Zero-point energy of FCO⁺ with the exact kinetic energy

In FCO⁺, let ρ₁ and ρ₂ be the vectors from the central C to F and O, in units of 1.201 and 1.115 Å, and θ the angle between them. Put uᵢ = 1/|ρᵢ|, zᵢ = 1 − uᵢ and d = cos θ + 1. With the commonest isotopes and the centre of mass removed, in cm⁻¹,

H = −0.6152∇₁² − 0.8477∇₂² − (0.9869∇₁ + 1.063∇₂)² + V₁ + V₂ + (0.6152u₁² + 0.8477u₂²)(20600d + 5500d²) + W,
V₁ = 438000z₁² − 415000z₁³ + 6000000z₁⁶,
V₂ = 660000z₂² − 460000z₂³ + 3000000z₂⁶,
W = 53000z₁z₂.

The potential was fitted to B3LYP/def2-TZVPP gradients near equilibrium, except for the sixth powers, which were added to keep each Vᵢ above most of its quadratic term. The rounded numbers define H. Bound the lowest of its levels E₀ ≤ E₁ ≤ … with zero angular momentum. All claims are about this model, not about experiment.

Bounds, including any figure marked "at least", are rounded outwards (lower ones down, upper ones up), and the coefficients of inequalities in the safe direction. Gaps and percentages come from the printed bounds.

Three steps lead to a solvable operator below H. The term with the sum of gradients is the central C atom's kinetic energy, which is nonnegative and is dropped. By Sturm's theorem V₁ ≥ 357000z₁² and V₂ ≥ 543000z₂². And completing squares, 53000z₁z₂ ≥ −25900z₁² − 27200z₂².

At zero angular momentum ψ depends only on the lengths ρᵢ and on c = cos θ, and on ρ₁ρ₂ψ each −∇ᵢ² acts as −∂²/∂ρᵢ² + uᵢ²L², with L² = −∂_c(1 − c²)∂_c. What is left therefore separates, since both bonds see the same angular operator L² + 20600d + 5500d². Its lowest levels λ are at least 202.74, 609.28 and 1016.39, as found in Legendre polynomials with the potential among high degrees replaced by its minimum.

Each bond is then a Kratzer problem k(−∂²/∂ρ² + λu²) + Dz², with levels D(1 − g/n²) for g = D/k and n = v + ½ + √(g + λ + ¼), v = 0, 1, …. For C–F, k = 0.6152 and D = 357000 − 25900 = 331100, so g ≈ 538199 and the lowest has n − √g ≈ 0.638335 and an energy of at least 575.43. For C–O, k = 0.8477 and D = 543000 − 27200 = 515800, so g ≈ 608470 and the lowest has n − √g ≈ 0.630103 and an energy of at least 832.29. Adding the two bonds' energies at the same λ, for quanta (v₁, v₂, angular), gives E₀ ≥ 1407.72 from (0, 0, 0), E₁ ≥ 2000.44 from (0, 0, 1), E₂ ≥ 2306.18 from (1, 0, 0) and E₃ ≥ 2593.16 from (0, 0, 2) (200 ms).

That bound on E₀ is 1035 under the best upper bound below, or 42% of E₀. In the best trial state below (uncertified), the central atom's kinetic energy accounts for 666 of it, the lowered stretching curves for 167 and the cross terms for 31; the other 171 is gained by relaxing the state.

Temple's inequality needs a bound on E₁ above E₀ ≈ 2442.8, and 2000.44 is below it. Call the separable operator H₀. The levels of H₀ + t(H − H₀) rise with t, so a lower bound at one t holds at all larger t, and for H. If at some t a level's Ritz value is under the known bound on the next, Lehmann's method bounds that level and all lower ones from below. Starting from the separable state (0, 0, 3), with 520 functions (25 s):

t | known | Ritz value of the level beneath, at this t | new bounds
0.08 | E₆ ≥ 3185.81 | 3125.9 | E₅ ≥ 3125.8
0.14 | E₅ ≥ 3125.8 | 3064.9 | E₄ ≥ 3064.8, E₃ ≥ 2989.2
0.38 | E₃ ≥ 2989.2 | 2937.9 | E₂ ≥ 2937.8
0.5 | E₂ ≥ 2937.8 | 2899.0 | E₁ ≥ 2898.9

Now take ρ₁^526 exp(−525ρ₁) ρ₂^578.8 exp(−578ρ₂) (1 − cos θ)^104 times a polynomial in ρ₁, ρ₂ and cos θ. All integrals are rational multiples of its norm (3.0 s). The Ritz energy ε is an upper bound, and with E₁ ≥ 2898.9 and the variance σ², Temple's lower bound is ε − σ²/(2898.9 − ε), provided that the denominator is positive.

degree | functions | ε | σ² | Temple's bound | gap/E₀
0 | 1 | 2553 | 387000 | 1434 | 46%
2 | 10 | 2451 | 44220 | 2351 | 4.1%
4 | 35 | 2443.4 | 4174 | 2434.1 | 0.38%
6 | 84 | 2442.86 | 382.0 | 2442.01 | 0.035%
8 | 165 | 2442.821 | 36.06 | 2442.741 | 0.0033%
10 | 286 | 2442.8180 | 3.380 | 2442.8105 | 0.00031%

So 2442.8105 ≤ E₀ ≤ 2442.8180 for FCO⁺. The harmonic frequencies of this H are 2506.61, 1224.65, 584.33 and 584.33, and half their sum, 2449.96, is too high by at least 7.1. The best state has ⟨z₁⟩ = 0.00345, ⟨z₂⟩ = 0.00289 and ⟨d⟩ = 0.0096, uncertified.

Gaps and ratios use the printed bounds unless stated. Intermediate decimals and uncertified values are each rounded from full precision, but the half sum and the gain from relaxing use the printed ones. The final lower bound is the row of degree 10.